Onsager's lower bound for Np⁵²⁺

Np⁵²⁺ (niobium-like neptunium) has 41 electrons and a fixed nucleus, with H = Σᵢ(−½∇ᵢ² − 93/rᵢ) + W (continuum, nonrelativistic, atomic units), where W sums 1/rᵢⱼ over 820 pairs. Bound its lowest energy E by replacing W with a one-electron potential.

Bounds are rounded outwards (lower ones down, upper ones up). Gaps and percentages come from the printed numbers.

The Hartree–Fock determinant [Kr] 4d⁵ ⁶S gives E ≤ −24367. Its repulsion, 4627, is a spherical Hartree energy of 4959 less X = 332 for exchange and self-interaction. Dropping W leaves hydrogenic shells with 2, 8, 18 and 13 electrons, so E ≥ −93²(2/2 + 8/8 + 18/18 + 13/32) ≥ −29461.

Smear each electron into a unit cloud ∝ exp(−|x − xᵢ|²/s²). By Newton's theorem two clouds repel by at most 1/rᵢⱼ, and the 41 clouds minus any screening charge σ have positive Coulomb energy, a square that we drop. If σ is a sum of Gaussians with charges q and radii a,

W ≥ Σᵢu(rᵢ) − D,  u(r) = Σq erf(r/√(a² + s²))/r − 1/(√(2π)s),  D = ΣΣqq′/√(π(a² + a′²)).

The electrons are now independent, so E is at least the sum of the 41 lowest levels of −½∇² − 93/r + u, less D. One Gaussian, with q = 34.9, a = 0.11 and s = 0.037, makes u = 34.9 erf(r/√0.013469)/r − 1/(0.037√(2π)) and D = 34.9²/(0.11√(2π)) ≤ 4417.42. Sturm counts bound the levels from below, per electron: 1s² −3998.83, 2s² −788.21, 2p⁶ −778.83, 3s² −275.23, 3p⁶ −265.68, 3d¹⁰ −243.50, 4s² −144.74, 4p⁶ −140.42, 4d⁵ −131.43, so E ≥ −20615.75 − 4417.42 ≥ −25034.

Mean radii run from 0.016 to 0.33, so let each electron take, at each r, the allowed s that makes u largest. Each row refits the parameters (the first four rows start from the later ones), and its gap is measured from −24367.

Gaussians in σ | total charge | allowed widths | E ≥ | gap | gap/X | seconds
1 | 34.9 | 0.037 | −25034 | 667 | 2.01 | 0.9
4 | 41.02 | 0.032 | −24898 | 531 | 1.60 | 0.9
4 | 41 | 0.021, 0.056 | −24757 | 390 | 1.17 | 1
4 | 41.06 | 0.018, 0.038, 0.088 | −24718 | 351 | 1.06 | 1
1 | 35.3 | all | −24897 | 530 | 1.60 | 0.6
2 | 39.5 | all | −24702 | 335 | 1.01 | 0.8
3 | 40.7 | all | −24681 | 314 | 0.946 | 2
4 | 40.9 | all | −24679 | 312 | 0.940 | 3

Of the first row's gap, more Gaussians alone remove 20%, free widths alone 21%, and both 53%.

With the single width 0.032, (q, a) = (0.92, 0.036), (4.6, 0.044), (16.2, 0.1), (19.3, 0.25) gives D ≤ 4638.75 and, per electron, the lower bounds 1s² −3965.88, 2s² −778.53, 2p⁶ −764.28, 3s² −271.17, 3p⁶ −262.05, 3d¹⁰ −242.00, 4s² −133.97, 4p⁶ −129.62, 4d⁵ −120.88, so E ≥ −20259.20 − 4638.75 ≥ −24898.

The last row's (q, a) = (1.6, 0.015), (5.7, 0.043), (16.5, 0.11), (17.1, 0.27) gives D ≤ 4790.26 (the unrounded sum of self-energies near 68.1, 301, 987, 432 and cross terms near 226, 268, 114, 899, 402, 1092). At a few radii, with one term for each Gaussian and the smeared electron's self-energy last, adding the terms as rounded:

r | best s | u(r) | screened charge 93 − ru
0.01 | 0.011 | 88 + 142 + 168 + 71 − 36 = 433 | 88.7
0.02 | 0.014 | 67 + 133 + 166 + 71 − 28 = 409 | 84.8
0.05 | 0.023 | 31.7 + 97.2 + 155.4 + 70.4 − 17.3 = 337.4 | 76.1
0.1 | 0.037 | 16.0 + 56.3 + 128.2 + 67.7 − 10.8 = 257.4 | 67.3
0.2 | 0.067 | 8.0 + 28.5 + 80.2 + 59.1 − 6.0 = 169.8 | 59.0
0.5 | 0.19 | 3.20 + 11.40 + 32.96 + 33.10 − 2.10 = 78.56 | 53.7

Its lowest levels, beside those of the bare nucleus:

subshell | electrons | −93²/2n² | level ≥ | running sum
1s | 2 | −4325 | −3906.64 | −7813.28
2s | 2 | −1081 | −767.92 | −9349.12
2p | 6 | −1081 | −748.52 | −13840.24
3s | 2 | −481 | −267.23 | −14374.70
3p | 6 | −481 | −257.77 | −15921.32
3d | 10 | −481 | −239.95 | −18320.82
4s | 2 | −270 | −127.36 | −18575.54
4p | 6 | −270 | −122.95 | −19313.24
4d | 5 | −270 | −114.93 | −19887.89

So E ≥ −19887.89 − 4790.26 ≥ −24679, and the gap of 312 is 1.3% of the upper bound's size and 6.7% of the repulsion. Deleting each Gaussian in turn, without refitting, costs 62, 333, 1078 and 445.

Evaluating each step in the determinant splits the gap (uncertified):

source | first row | last row
smearing | 307.6 | 137.1
square: clouds about their mean | 225.5 | 171.8
square: that mean minus σ | 123.9 | 0.3
the rest: orbital relaxation, mesh and rounding | 10.0 | 2.8

The hole energy, u minus the potential of σ, stands in for exchange. Per electron:

orbital | ⟨r⟩ | s there | exchange | hole energy | ratio
1s | 0.016 | 0.013 | −32.8 | −50.3 | 1.5
2s | 0.068 | 0.028 | −13.6 | −23.7 | 1.7
2p | 0.057 | 0.025 | −13.6 | −26.3 | 1.9
3s | 0.17 | 0.057 | −6.72 | −12.2 | 1.8
3p | 0.16 | 0.054 | −6.58 | −13.0 | 2.0
3d | 0.14 | 0.048 | −6.40 | −13.9 | 2.2
4s | 0.33 | 0.11 | −3.32 | −6.45 | 1.9
4p | 0.32 | 0.11 | −3.06 | −6.63 | 2.2
4d | 0.31 | 0.11 | −3.10 | −6.81 | 2.2

Summed over the determinant's electrons, hole energies overshoot exchange by 35, 96, 124 and 46 in shells n = 1, 2, 3 and 4. The gap is 2.8 times the 4d orbital's binding energy, 113.